SU(4) electrons at fillings 1/2, 9/10 and 3/2 of the n = 2 Landau level, above a metal gate

Electrons with four degenerate flavours on the infinite plane are confined to the n = 2 Landau level, with ν particles per flux quantum. Lengths are in magnetic lengths ℓ, and energies in e²/ℓ. A metal plane at distance 6 gives each charge an opposite image. The pair potential is v(r) = 1/r − 1/√(r² + 144), with transform v̂(k) = 2π(1 − exp(−12k))/k. The level's form factor is F = 1 − x + (1/8)x², with x = k². We bound ε, the least interaction energy per particle less the uniform mean field, over all flavour states, in this projected model.

Bounds are rounded outwards: lower ones and their terms down, and upper ones (the trial states' energies) up. Gaps and percentages come from the printed numbers.

The guiding centres Rⱼ have a structure factor s = ⟨|Σⱼ exp(ik·Rⱼ)|²⟩/N ≥ 0, averaged over angles and without the mean density's peak. Write x = k² and [f] = ∫s f exp(−x/2) dx. A particle has on average aₘ = 2ν − 2(−1)ᵐ + [Lₘ] ≥ 0 partners of relative angular momentum m, with Laguerre's Lₘ(x). Swapping a pair's flavours gives −(−1)ᵐ, so the SU(4) generators' structure factor, also nonnegative, has moments [Lₘ]′ = 15/2 − (5/4)aₘ for even m and −15/2 + (3/4)aₘ for odd m. With U = (1 − x + (1/8)x²)² v̂/(4π), ε = ε₀ + [U]/2, where ε₀ = −½∫U exp(−x/2) dx = −0.36113, rounded down. Since s ≥ 0, any W ≤ U has [W] ≤ [U], and any Y ≥ 0 has [Y] ≥ 0. A certificate is a W whose moment the constraints bound from below. Interval arithmetic proves each inequality for all x > 0.

ν = 1/2.
W = 0.053L₀ + 0.034L₂ + 0.052L₄ + 0.006L₅ = 0.145 − 0.306x + 0.406x²/2 − 0.268x³/6 + 0.082x⁴/24 − 0.006x⁵/120 ≤ U

x | 0.5 | 1.2 | 2.5 | 4 | 7.7 | 9.5 | 17.4
U | 0.1995 | 0.0002 | 0.1634 | 0.2500 | 0.0912 | 1.255 | 55.12
W | 0.0374 | −0.0001 | 0.0794 | 0.1338 | 0.0901 | 1.223 | 54.41

So [W] = 0.266 − 0.29ν + 0.053a₀ + 0.034a₂ + 0.052a₄ + 0.006a₅, and ε ≥ −0.36113 + 0.06050 = −0.30063.

ν = 9/10.
W = 0.0398775L₀ + 0.02654L₂ + 0.04008L₄ + 0.00033L₇ = 0.1068275 − 0.21571x + 0.27395x²/2 − 0.17187x³/6 + 0.05163x⁴/24 − 0.00693x⁵/120 + 0.00231x⁶/720 − 0.00033x⁷/5040 ≤ U
Y = 0.00001L₀ ≥ 0

x | 0.5 | 1.2 | 1.7 | 4 | 6.2 | 6.8 | 10 | 15
U | 0.1995 | 0.0002 | 0.0440 | 0.2500 | 0.0313 | 0.0001 | 1.937 | 25.76
W | 0.0298 | 0.00005 | 0.0125 | 0.1060 | 0.0167 | 0.00002 | 1.293 | 21.42
Y | 0.00001 | 0.00001 | 0.00001 | 0.00001 | 0.00001 | 0.00001 | 0.00001 | 0.00001

So [W] − [Y]′ = 0.21226 − 0.213655ν + 0.03989a₀ + 0.02654a₂ + 0.04008a₄ + 0.00033a₇, and ε ≥ −0.36113 + 0.00998 = −0.35115.

ν = 3/2. No short certificate was found that gains much.

Upper bounds come from Hartree–Fock states with full flavours and one partly filled. Uniform occupation f of a flavour gives its particles fε₀.

State | ν = 1/2 | ν = 9/10 | ν = 3/2
uniform occupation | −0.1805 | −0.3250 | −0.3009
stripes | −0.2677 (period 6.2) | −0.3370 (period 7.1) | −0.3299 (period 6.2)
triangular Wigner crystal | −0.2495 | −0.3406 (of holes) | −0.3239
triangular crystal of 2-particle bubbles | −0.2583 | −0.3327 (of holes) | −0.3268
triangular crystal of 3-particle bubbles | −0.2667 | – | −0.3296
triangular crystal of 4-particle bubbles | −0.2650 | – | −0.3291

Optimized lower bounds follow, first from the pair constraints up to a given m, and last with one group of them left out.

Constraints | ν = 1/2 | ν = 9/10 | ν = 3/2 | Time
s ≥ 0 alone | −0.3612 | −0.3612 | −0.3612 | –
m ≤ 1 | −0.3612 | −0.3612 | −0.3612 | 0.2 s
m ≤ 3 | −0.3612 | −0.3612 | −0.3612 | 0.2 s
m ≤ 5 | −0.2998 | −0.3537 | −0.3612 | 0.1 s
m ≤ 7 | −0.2998 | −0.3511 | −0.3612 | 0.1 s
m ≤ 11 | −0.2995 | −0.3511 | −0.3612 | 0.3 s
m ≤ 15 | −0.2995 | −0.3511 | −0.3612 | 0.4 s
m ≤ 19 | −0.2995 | −0.3511 | −0.3612 | 0.4 s
m ≤ 18 without aₘ ≥ 0 | −0.3612 | −0.3612 | −0.3612 | –
m ≤ 19 without the flavour channel | −0.2995 | −0.3511 | −0.3612 | –

With gaps relative to the best trial energy:
At ν = 1/2, −0.2995 ≤ ε ≤ −0.2677 (12%); at maximal polarization, the pair constraints of the one partly filled flavour give ε ≥ −0.2989.
At ν = 9/10, −0.3511 ≤ ε ≤ −0.3406 (3.1%); at maximal polarization, the pair constraints of the one partly filled flavour give ε ≥ −0.3414.
At ν = 3/2, −0.3612 ≤ ε ≤ −0.3299 (9.5%); at maximal polarization, the pair constraints of the one partly filled flavour give ε ≥ −0.3404.

The first amplitudes at the relaxations' optima are uncertified, and 0 means under 0.0005. They're left out for ν = 3/2.

m | 0 | 1 | 2 | 3 | 4 | 5 | 6 | 7
pseudopotential Vₘ | 0.426 | 0.281 | 0.295 | 0.238 | 0.261 | 0.184 | 0.151 | 0.131
ν = 1/2: aₘ with pair constraints | 0 | 2.19 | 0 | 0.52 | 0 | 0 | 1.86 | 3.43
in the best trial state | 0 | 1.96 | 0 | 1.29 | 0 | 1.61 | 0 | 1.96
ν = 9/10: aₘ with pair constraints | 0 | 3.61 | 0 | 3.48 | 0 | 2.17 | 3.05 | 0
in the best trial state | 0 | 3.56 | 0 | 3.56 | 0 | 3.56 | 0 | 3.56